A lower bound worked in full for HCO⁻, (4e, 3o)

The model geometry is Cs, with these bond lengths in Å: C–O 1.22; C–H 1.32. Angle: H–C–O 109°. H is the Coulomb Hamiltonian of 4 electrons in the 3 natural orbitals of a ¹A′ CASSCF/cc-pVDZ solution, with 6 inner orbitals (6 a′) kept full.

Orbitals (Cs labels; main atomic weights):
1 (a′): nonbonding; C 2s 51%, C 2p 23%
2 (a″): π(C–O); O 2p 70%, C 2p 30%
3 (a″): π*(C–O); C 2p 66%, O 2p 30%

With E_pq = Σ_σ a†_pσ a_qσ, and leaving out the constant energy of the nuclei and inner orbitals, H = Σ h_pq E_pq + ½ Σ (pq|rs)(E_pq E_rs − δ_qr E_ps). The integrals below, rounded to whole millihartrees (mEh), define this finite model, whose lower bounds say nothing about the continuum. Those not related to them by permutation symmetry are zero.
h₁₁ = −1662, h₂₂ = −1647, h₃₃ = −1242, h₂₃ = 108
(11|11) = 522, (22|22) = 589, (33|33) = 563, (11|22) = 423, (11|33) = 475, (22|33) = 545
(12|12) = 30, (13|13) = 66, (23|23) = 167
(11|23) = 21, (12|13) = 16, (22|23) = −122, (23|33) = −58

Enclose its lowest singlet energy E by a trial state and a certificate short enough to check.

Energy bounds are rounded outwards (lower ones down, upper ones up), and floors on eigenvalues are rounded down. Gaps come from the printed energies.

The determinant Φ with occupations |220⟩ has E₀ = 2h₁₁ + 2h₂₂ + (11|11) + (22|22) + 4(11|22) − 2(12|12) = −3875. These orthogonal functions have its spin:
E₃₂²Φ/2, with coupling to Φ (23|23) = 167, lies −2h₂₂ + 2h₃₃ − (22|22) + (33|33) − 4(11|22) + 4(11|33) + 2(12|12) − 2(13|13) = 920 above it
E₃₁²Φ/2, with coupling to Φ (13|13) = 66, lies −2h₁₁ + 2h₃₃ − (11|11) + (33|33) − 4(11|22) + 4(22|33) + 2(12|12) − 2(23|23) = 1095 above it
On Φ and these, H − E₀ has the lower triangle [0; 167, 920; 66, 30, 1095]. The coefficients 1, −0.17, −0.05 give E ≤ −3875 − 33.5445/1.0314 ≤ −3907.52. Full CI, which is numerically exact, gives E ≤ −3907.553, so the correlation energy E₀ − E is 32.553 mEh.

On 4 electrons, H is a sum over pairs of K = (h + h′)/3 + v, where h and h′ act on the pair's two electrons and v is their repulsion. A singlet has on average 3 singlet and 3 triplet pairs. Each costs at least K's lowest eigenvalue for its spin (the D condition). The normalized pair 11 has 2×(−1662)/3 + 522 = −586.0, and 12 has (−1662 − 1647)/3 + 423 ± 30. Here are K's blocks, as rounded lower triangles, each with a floor on its eigenvalues that was proved by exact elimination.
Singlet 11, 22, 23, 33: [−586.0; 30.0, −509.0; 22.6, −121.6, −251.0; 66.0, 167.0, −31.1, −265.0] ≥ −621.1
Singlet 12, 13: [−650.0; 73.0, −427.0] ≥ −671.8
Triplet 12, 13: [−710.0; 41.0, −559.0] ≥ −720.5
Triplet 23: −585.0
So E ≥ −3×671.8 − 3×720.5 = −4176.9, a gap of 827% of the correlation energy.

Holes give the Q condition. The full shell has the Fock elements F₁₁ = −1662 + 522 + 2×423 − 30 + 2×475 − 66 = 560, F₂₂ = −1647 + 589 + 2×423 − 30 + 2×545 − 167 = 681, F₃₃ = −1242 + 563 + 2×475 − 66 + 2×545 − 167 = 1128 and F₂₃ = −46, and the energy tr(h + F) = −2182. Its 2 holes have −F for h and the same repulsion, and form one singlet pair.
Singlet 11, 22, 23, 33: [−598.00; 30.00, −773.00; 22.63, −107.48, −1097.00; 66.00, 167.00, −16.97, −1693.00] ≥ −1725.56
Singlet 12, 13: [−788.00; 83.00, −1147.00] ≥ −1165.27
So E ≥ −2182 − 1725.56 = −3907.56, which is exact but for rounding, since any state of one pair is allowed.